Bound states of a waveguide link with two leads

· · A · · · ·
· · B · · C →
· · D E F G ·
· H I · · J K
← L · · · · ·

The lettered columns are 2, 2, 1, 1, 2 and 1 wide, and the rows, from the top, 1, 1, 1, 2 and 2 high. Each arrow continues its row or column to infinity. With hard walls, bound the eigenvalues λₙ of −∇² below the continuum.

Bounds are rounded outwards (lower ones down, upper ones up). Gaps and binding energies come from the printed numbers.

The leads are 1 and 2 wide, so the continuum's edge is π²/4 = 2.467401. Hersch's method gives each shared border its own number p, and adds p∫ψ² over that border to the energy on one side and −p∫ψ² on the other, which changes nothing in total. Each piece then separates into intervals with these Robin coefficients at their ends (∞ at walls), and λ₁ is at least the lowest piece's level. The table gives each interval's two coefficients and its ground state, with rounded constants and coordinates measured within the piece, and adds up the exact levels, each rounded down.

piece | x ends: ground state | y ends: ground state | level ≥
A | (∞, ∞): sin(πx/2) | (−1.2, ∞): sinh(0.790(1−y)) | 2.467 − 0.625 = 1.842
B | (∞, ∞): sin(πx/2) | (−0.9, 1.2): sinh(0.844(1−y) + 0.87) | 2.467 − 0.712 = 1.755
C | (∞, 2.88): sin(1.35x) | (−1, ∞): (1−y) | 1.826
D | (∞, 2.8): sin(1.35x) | (−0.6, 0.9): sinh(0.467(1−y) + 0.58) | 1.813 − 0.219 = 1.594
E | (−2.8, 2.8): exp(−2.8x) | (∞, ∞): sin(πy) | −7.840 + 9.869 = 2.029
F | (−2.8, 0.2): cosh(2.82(1−x) + 0.071) | (∞, ∞): sin(πy) | −7.938 + 9.869 = 1.931
G | (−0.2, ∞): sin(0.632(2−x)) | (0.4, 1): cos(1.09y − 0.35) | 0.399 + 1.193 = 1.592
H | (∞, 0.1): sin(0.844x) | (0.3, ∞): sin(0.940(2−y)) | 0.712 + 0.883 = 1.595
I | (−0.1, ∞): sin(0.716(2−x)) | (∞, 0.6): sin(1.05y) | 0.512 + 1.093 = 1.605
J | (∞, 1.2): sin(1.18x) | (∞, −0.4): sin(0.380y) | 1.396 + 0.144 = 1.540
K | (−1.2, ∞): sinh(0.790(1−x)) | (∞, ∞): sin(πy/2) | −0.625 + 2.467 = 1.842
L | (0.93, ∞): sin(1.13(2−x)) | (∞, −0.3): sin(0.526y) | 1.276 + 0.277 = 1.553

The lead at L, with p = −0.93, has π²/4 − 0.93² ≥ 1.602 and the lead at C, with p = −2.88, has π² − 2.88² ≥ 1.575. So λ₁ ≥ 1.540.

Cutting off a lead 1.5 widths down with a Robin wall of coefficient κ leaves a tail that costs at least its threshold minus κ². So λₙ is at least the smaller of that and the cut region's n-th level, which finite elements bound by Lehmann–Goerisch. The same functions, with tails that decay at the rate κ, give upper bounds. Binding is the edge minus the upper bound.

n | widest lead's κ | lower | upper | binding/edge | gap/binding
1 | 0.6669 | 2.02239 | 2.02246 | 18.0% | 0.016%
2 | 0.1856 | 2.43281 | 2.43290 | 1.40% | 0.26%
3 | 0.1839 | 2.43347 | 2.43355 | 1.37% | 0.24%

Neumann cuts at the arrows' tails (Robin ones in narrower leads) leave level 4 at or above 3.177, so exactly three levels lie below the edge. The maps give the trial probabilities in percent (uncertified), with the sign of ψ, or ± where both signs matter. Levels 2 and 3 are left out, as nearly degenerate.

n = 1, with 6% in the leads:
 · <1  ·  ·  ·  ·
 ·  2  ·  · <1  ·
 ·  7 <1 <1 <1  ·
36 27  ·  · <1 <1
22  ·  ·  ·  ·  ·